The spin of six strongly repelling electrons on a seven-site cluster with 11 bonds

The seven sites have one orbital each, and the 11 bonds are 1–2–3–4–5, 1–3, 2–4, 2–5, 2–6, 2–7, 3–6 and 3–7. The Hamiltonian is H = −t Σ hᵢⱼ + U Σ nᵢ↑nᵢ↓, where hᵢⱼ = Σσ (c†ᵢσ cⱼσ + h.c.) hops along a bond. Here t = 1, so energies are in units of t.

This finite Hubbard model holds six electrons, and E(S) is its lowest energy with total spin S. Which spin does the ground state have at large U, and from which U on can that be proved?

Each U that suffices for the proof is rounded up, as are bounds marked ≤. Ratios come from the printed numbers.

The one-electron levels are −3.59930, −0.85386, 0 (twice), 0.53157, 1.54606 and 2.37553. The fully polarized state fills the lowest six, for an energy of −2.3755 at any U. There is one hole, and the product of the matrix elements −t is negative around the loop through sites 1, 2 and 3, so Nagaoka's sign condition fails. Let T be the hopping, P project on states with no doubly occupied site, and Q = 1 − P. At U = ∞ only PTP is left.

S | multiplets in P | in Q | lowest of T | lowest of PTP
0 | 35 | 455 | −8.9063 | −2.8093
1 | 63 | 525 | −8.9063 | −2.9806
2 | 35 | 105 | −7.5209 | −2.8901
3 | 7 | 0 | −2.3755 | −2.3755

The triplet wins at U = ∞, and since that state feels no repulsion, its energy E* ≈ −2.9806 is an upper bound at every U. For another spin, let γ be the height of PTP above E*, and κ the depth of T below E*, so that Q(H − E*)Q ≥ U − κ. With B = QTP, the Schur complement shows that this spin lies above E* once U > κ + ‖B(PTP − E*)⁻¹B†‖, and more crudely once U > κ + ‖B‖²/γ. For S = 2 the crude value is about 4.5403 + 18.28/0.0905. Keeping all of QHQ gives the exact U at which the spin passes E*. Each value is rounded up and verified (0.1 s in all), and covers every larger U. S = 3 has no states in Q, and stays above E*.

S | κ | γ | ‖B‖² | U that suffices: crude | with the resolvent | with all of QHQ
0 | 5.9257 | 0.1713 | 22.54 | 138 | 118 | 111
2 | 4.5403 | 0.0905 | 18.28 | 207 | 199 | 193

So the ground state is a triplet for every U ≥ 193. The crude test asks for 1.07 times that, and the resolvent for 1.03 times. The triplet's own energy is lower at finite U, and an upper bound found at one U holds for all smaller U. Using it in place of E* extends the proof a step at a time.

from U | E(1) ≤ | first other spin to reach it | proved down to U
193 | −3.0874 | 2 | 88
88 | −3.2135 | 2 | 53.3
53.3 | −3.3621 | 2 | 36.1
36.1 | −3.5377 | 2 | 26
26 | −3.7425 | 2 | 19.3
19.3 | −3.9854 | 0 | 14.7
14.7 | −4.2624 | 0 | 11.5
11.5 | −4.5605 | 0 | 9.07

Together these prove S = 1 for all U ≥ 9.07, where we stop. Uncertified values of E(S) − E*, for the spins that depend on U, are:

U | S = 0 | S = 1 | S = 2
5 | −2.499 | −2.867 | −2.329
10 | −1.448 | −1.770 | −1.411
20 | −0.716 | −0.973 | −0.734
50 | −0.200 | −0.406 | −0.253
100 | −0.017 | −0.205 | −0.083
200 | 0.077 | −0.103 | 0.003
500 | 0.133 | −0.041 | 0.056

Other electron numbers N < 7 go the same way.

N | E* | other S | κ | γ | ‖B‖² | U with the resolvent | with all of QHQ
2 | −5.5843 (S = 0) | 1 | −1.1311 | 1.1311 | 0.00 | 0 | 0
3 | −5.8195 (S = 1/2) | 3/2 | −1.3663 | 1.3663 | 0.00 | 0 | 0
4 | −5.4005 (S = 0) | 1 | 2.6520 | 0.0354 | 17.52 | 354 | 347
4 | the same | 2 | −0.9473 | 0.9473 | 0.00 | 0 | 0
5 | −4.6677 (S = 1/2) | 3/2 | 3.3848 | 0.0500 | 18.31 | 299 | 293
5 | the same | 5/2 | −0.7461 | 0.7461 | 0.00 | 0 | 0